Moment hierarchy for the spin-1/2 Heisenberg model on the pendant-spin Union Jack lattice, J = (1, 1, 1, 1)

Spins 1/2 sit on the infinite Union Jack lattice with one extra site hanging from every site. Its 2D cell has four sites (A, B, C, D), and A(1,0) is A shifted by (1,0) cells. Each cell's eight bonds form four symmetry classes:
class 1, J₁ = 1: A–A(1,0), A–A(0,1) (making a connected net)
class 2, J₂ = 1: A–B, A–B(1,0), A–B(0,−1), A–B(1,−1) (making a connected net)
class 3, J₃ = 1: A–C (to the pendant sites, making dimers)
class 4, J₄ = 1: B–D (to the pendant sites, making dimers)
H = Σ J Sᵢ·Sⱼ counts each bond once, with ħ = 1. Bound the ground-state energy per site, e.

Bounds and proved ranges are rounded outwards (lower ends down, upper ends up), and a tiny safety margin can shift even round values. Gaps and percentages come from the printed numbers.

Let c₁, c₂, c₃, c₄ be the means of ⟨S·S⟩ over each class. Then e = 0.5 c₁ + c₂ + 0.25 c₃ + 0.25 c₄. Squares give a first bound. Their four-spin terms cancel by S×S = iS, and an unbonded pair is given its extreme S·S.
Let S be A's spin, and L₁ the sum over A(1,0), A(−1,0), A(0,1), A(0,−1), L₂ the sum over B, B(1,0), B(0,−1), B(1,−1) and L₃ the spin of C. For U = −2.2 S − 0.2 L₁ − 0.2 L₂ − 0.5 L₃ + iS×(0.3 L₁ + 0.3 L₂ + L₃) and V = 1.1 + S·(0.3 L₁ + 0.3 L₂ + L₃),
  0 ≤ U†·U + V² = 4.84 + 2.65 S·L₁ + 2.65 S·L₂ + 6.8 S·L₃ + 0.1075 L₁² + 0.215 L₁·L₂ + 0.65 L₁·L₃ + 0.1075 L₂² + 0.65 L₂·L₃ + L₃².
On average S·L₁ = 4c₁, S·L₂ = 4c₂, S·L₃ = c₃, L₁² ≤ 6, L₁·L₂ ≤ 2 + 8c₂, L₁·L₃ ≤ 1, L₂² ≤ 6, L₂·L₃ ≤ 1 and L₃² = 0.75, so 10.6 c₁ + 12.32 c₂ + 6.8 c₃ ≥ −8.61.
Let S be B's spin, and L₂ the sum over A, A(−1,0), A(0,1), A(−1,1) and L₄ the spin of D. For U = −2.2 S − 0.4 L₂ − 0.5 L₄ + iS×(0.7 L₂ + L₄) and V = 1.1 + S·(0.7 L₂ + L₄),
  0 ≤ U†·U + V² = 4.84 + 5.33 S·L₂ + 6.8 S·L₄ + 0.5275 L₂² + 1.45 L₂·L₄ + L₄².
On average S·L₂ = 4c₂, S·L₄ = c₄, L₂² ≤ 4 + 8c₁, L₂·L₄ ≤ 1 and L₄² = 0.75, so 4.22 c₁ + 21.32 c₂ + 6.8 c₄ ≥ −9.15.
Multiplying by 0.03676 and 0.02566 and adding gives e ≥ −0.5513 + R, with the remainder R = 0.00206 c₁ + 0.00005 c₂ + 0.00004 c₃ + 0.07552 c₄ (rounded away from zero). Since c₁ ≥ −3/4, c₂ ≥ −3/4, c₃ ≥ −3/4 and c₄ ≥ −3/4, R ≥ −0.05826. So e ≥ −0.6096.

Any state bounds e from above. These repeat a unit along the given cell vectors, perhaps with commuting or disjoint gates on top, so that interval arithmetic can evaluate them on the infinite lattice.
optimized unit | repeated by | e ≤
eight unentangled spins | (1,1) (1,−1) | −0.3125 + 10⁻⁶
eight spins with 16 commuting gates exp(−iθSᶻSᶻ), one a bond, in local axes | (1,1) (1,−1) | −0.4364
one 16-site cluster | (2,−2) (1,1) | −0.4461
one 16-site cluster joined by two 4-site gates | (2,−2) (1,1) | −0.4552

The matrix ⟨P†Q⟩ over any list of operators is positive semidefinite in every state. A ground state averaged over symmetries keeps its energy, so entries can be equated under translations and 8 point operations, and many vanish or coincide by spin symmetries and time reversal. Optimizing over the remaining entries, or moments, is a semidefinite program, whose dual certificate is verified in interval arithmetic. Lists are centred on A, B, C and D, with 1 included, and reach is the sum of an operator's sites' distances from the centre, in bonds. For example, with A, A(1,0), B as sites 0 to 2, the matrix's real part, summed over components, includes
P \ Q | S₀ | S₁ | S₂ | iS₀×S₁ | iS₀×S₂
S₀ | 3/4 | c₁ | c₂ | −c₁ | −c₂
S₁ | c₁ | 3/4 | ⟨S₁·S₂⟩ | c₁ | 0
S₂ | c₂ | ⟨S₁·S₂⟩ | 3/4 | 0 | c₂
iS₀×S₁ | −c₁ | c₁ | 0 | 3/8 − (1/2)c₁ | (1/2)⟨S₁·S₂⟩
iS₀×S₂ | −c₂ | 0 | c₂ | (1/2)⟨S₁·S₂⟩ | 3/8 − (1/2)c₂

rung | operators added (how many at each centre) | moments | e ≥ | relative gap to −0.4552 | uncertified c₁, c₂, c₃, c₄ | seconds
1 | Sᵢ to reach 1 (10+6+2+2) | 12 | −0.9376 | 106% | −0.375, −0.375, −0.750, −0.750 | <0.1
2 | Sᵢ to reach 2 (34+26+10+6) | 47 | −0.9376 | 106% | −0.375, −0.375, −0.750, −0.750 | <0.1
3 | Sᵢ·Sⱼ on bonds to reach 4 (65+53+17+9) | 162 | −0.6816 | 50% | −0.264, −0.243, −0.590, −0.637 | 0.1
4 | Sᵢ×Sⱼ on bonds to reach 4 (65+53+17+9) | 387 | −0.5050 | 11% | −0.197, −0.131, −0.475, −0.628 | 0.5
5 | rank-2 SᵢSⱼ on bonds to reach 4 (65+53+17+9) | 387 | −0.5050 | 11% | −0.197, −0.131, −0.475, −0.628 | 0.6
6 | products of spins two steps apart to reach 2 (156+78+24+12) | 1299 | −0.4988 | 9.6% | −0.171, −0.130, −0.498, −0.633 | 3
7 | three-spin products to reach 2 (144+40+0+0) | 1299 | −0.4949 | 8.7% | −0.166, −0.125, −0.509, −0.638 | 5
8 | Sᵢ to reach 3 (74+66+34+26); Sᵢ·Sⱼ on bonds to reach 6 (145+133+65+53); Sᵢ×Sⱼ on bonds to reach 6 (145+133+65+53); rank-2 SᵢSⱼ on bonds to reach 6 (145+133+65+53); three-spin products to reach 3 (304+152+32+16) | 4230 | −0.4888 | 7.4% | −0.164, −0.118, −0.511, −0.644 | 66
Rank 2 is the symmetric traceless part of the tensor product, and pairs two steps apart get all three products. Three-spin products live on connected triples, as Sᵢ(Sⱼ·Sₖ) and Sᵢ·(Sⱼ×Sₖ). The levels of a square pyramid require 4c₁ + 4c₂ ≥ −2, but rungs 1, 2 and 3 have −3.000, −3.000 and −2.028. Rung 4 has −1.312.

Starting from rung 7's −0.4949, each group of operators is either dropped or extended by one shell, and the extensions' gains were used to choose rung 8:
operators | e ≥ if dropped | next reach (how many) | moments | e ≥ if extended
Sᵢ | −0.5022 | 3 (74+66+34+26) | 1762 | −0.4932
Sᵢ·Sⱼ on bonds | −0.4955 | 5 (121+105+49+33) | 1676 | −0.4947
Sᵢ×Sⱼ on bonds | −0.5024 | 5 (121+105+49+33) | 2043 | −0.4916
rank-2 SᵢSⱼ on bonds | −0.4949 | 5 (121+105+49+33) | 2420 | −0.4949
products of spins two steps apart | −0.4995 | 3 (324+198+24+12) | 2478 | −0.4939
three-spin products | −0.4988 | 3 (304+152+32+16) | 1845 | −0.4927
Dropping Sᵢ×Sⱼ on bonds costs most, 0.0075 or 19% of that rung's gap. Of the extensions that were run, that of Sᵢ×Sⱼ on bonds gains most, 0.0033 or 8.3% of that rung's gap. Adding Sᵢ·Sⱼ on bonds gained 0.256 at first, but only 0.0006 of that is lost by dropping them now.

Rung 8 raises the −0.6096 worked out above to −0.4888, with a separate certificate that isn't printed. So −0.4888 ≤ e ≤ −0.4552, which is 0.1427 to 0.1763 below the unentangled state's −0.3125. Diagonalizing 20 sites with periods (2,−1) (1,2) gives an uncertified −0.4640. Minimizing and maximizing a mean under rung 7 and e ≤ −0.4552 bounds it too.
symmetry-averaged mean | rung 8, uncertified | best trial state | proved range
c₁ | −0.164 | −0.171 | −0.331 to 0.100
c₂ | −0.118 | −0.072 | −0.267 to −0.009
c₃ | −0.511 | −0.491 | not run
c₄ | −0.644 | −0.698 | ≤ −0.348
S·S on A–D (2 steps) | 0.093 | not run | −0.011 to 0.195
S·S on A–C(1,0) (2 steps) | 0.134 | not run | −0.151 to 0.245
S·S on A–C(1,1) (3 steps) | −0.163 | not run | −0.401 to 0.197
S·S on A–D(−1,0) (3 steps) | 0.007 | not run | not run
S·S on A–D(−1,1) (4 steps) | 0.028 | not run | not run

At other values of J₂, rung 7 and a state with commuting gates, its repeating unit and angles chosen afresh for each row, give these bounds, beside the rung's uncertified means:
J₂ | e ≥ | e ≤ | relative gap | c₁ | c₂ | c₃ | c₄ | S·S on A–D
0.25 | −0.4488 | −0.4297 | 4.4% | −0.27 | −0.02 | −0.49 | −0.75 | 0.02
0.5 | −0.4564 | −0.4309 | 5.9% | −0.26 | −0.04 | −0.49 | −0.73 | 0.04
0.75 | −0.4706 | −0.4329 | 8.7% | −0.23 | −0.07 | −0.50 | −0.70 | 0.06
1.25 | −0.5346 | −0.4707 | 14% | −0.07 | −0.19 | −0.50 | −0.54 | 0.14
1.5 | −0.5897 | −0.5317 | 11% | 0.02 | −0.25 | −0.47 | −0.45 | 0.18
2 | −0.7300 | −0.6741 | 8.3% | 0.14 | −0.30 | −0.40 | −0.35 | 0.21